Extinction rate of a population with infection, one-way infection and pair annihilation

Each site of an infinite chain is empty (0) or holds a particle (1). Strings of adjacent sites change as follows:
1 → 0 at rate 1
10 → 11 and 01 → 11 at rate 0.5 each
10 → 11 at rate 0.5
11 → 00 at rate 0.5
Bound the gap α above the empty state: the supremum of the rates at which the mean particle number decays exponentially from every finite start.

Bounds are rounded outwards (lower ones down, upper ones up). The percentage width comes from the printed bounds.

Let [w] count the occurrences of a pattern w, with * for any site, and let a prime denote the expected rate of change. Empty sites can be eliminated, as in [10] = [1] − [11]. Then
[1]′ = 0.5[1] − 2.5[11]
[11]′ = 1.5[1] − 4[11] + 1.5[1*1] − 2.5[111]
[1*1]′ = 1.5[11] − 2[1*1] − 2.5[111] + 1.5[1**1] − [1*11] − 1.5[11*1]
[111]′ = 1.5[11] + 1.5[1*1] − 7[111] + [1*11] + 0.5[11*1] − 2.5[1111]

Lower bounds. These equations need not close. It is enough to find a combination F, at least a multiple of the particle number, with F′ ≤ −γF in every finite configuration; then α ≥ γ.
- F = [1] has F′ = 0.5[1] − 2.5[11]. On the configurations 1, 11, 101, 111, 1001, 1011, 1101, 1111, −F′/F is −0.50, 0.75, −0.50, 1.17, −0.50, 0.33, 0.33, 1.38. In general −F′ + 0.5F = 2.5[11] ≥ 0, which does not show decay.
- F = 15[1] − 8[11] = 7[1] + 8[01] has F′ = −4.5[1] − 5.5[11] − 12[1*1] + 20[111]. On the configurations 1, 11, 101, 111, 1001, 1011, 1101, 1111, −F′/F is 0.30, 0.66, 0.70, 0.57, 0.30, 0.84, 0.84, 0.51. In general −F′ − 0.28F = 0.04[1] + 0.26[01] + 8[011] + 12[101] ≥ 0, so α ≥ 0.28.
- F = 12[1] − 8[11] − 2[1*1] + 3[111] = 5[1] + 4[01] + 2[001] + [010] has F′ = −6[1] + 3.5[11] − 3.5[1*1] + 4[111] − 3[1**1] + 5[1*11] + 4.5[11*1] − 7.5[1111]. On the configurations 1, 11, 101, 111, 1001, 1011, 1101, 1111, −F′/F is 0.50, 0.53, 0.70, 0.50, 0.63, 0.62, 0.63, 0.52. In general −F′ − 0.5F = [101] + 1.5[0101] + 0.5[0110] + 3[1001] + 2[1010] + 0.5[1111] ≥ 0, so α ≥ 0.5.

Upper bounds. Ending the process once its particles span more than 3 sites only speeds the decay. The shapes 1, 11, 101, 111 then have the generator G = [[−2.5,1.5,0,0], [2,−4,0,1.5], [2,0,−5,1.5], [1,2,1,−5.5]]. The vector f = (34, 36, 27, 29) has −Gf = (31, 32.5, 23.5, 26.5) ≤ 0.914f, so α ≤ 0.914. Widths 2, 4, 6, 9, 12 with f optimized give 1.37, 0.725, 0.594, 0.5483, 0.5404 (the last in 5 s).

An F with F′ ≥ −γF likewise gives α ≤ γ. Linear programs over the patterns up to each length, verified in integers, give:
length | α ≥ | α ≤ | seconds
1 | fails (≈ −0.50) | 2.00 | 0.2
2 | 0.297 | 1.06 | 0.2
3 | 0.510 | 0.756 | 0.2
4 | 0.5328 | 0.631 | 0.2
5 | 0.5376 | 0.583 | 0.3
6 | 0.5384 | 0.562 | 0.4
8 | 0.5387 | 0.5453 | 5

So 0.5387 ≤ α ≤ 0.5404, a width of 0.31% of the upper bound. Of the lengths tried, 2 is the first to prove exponential extinction.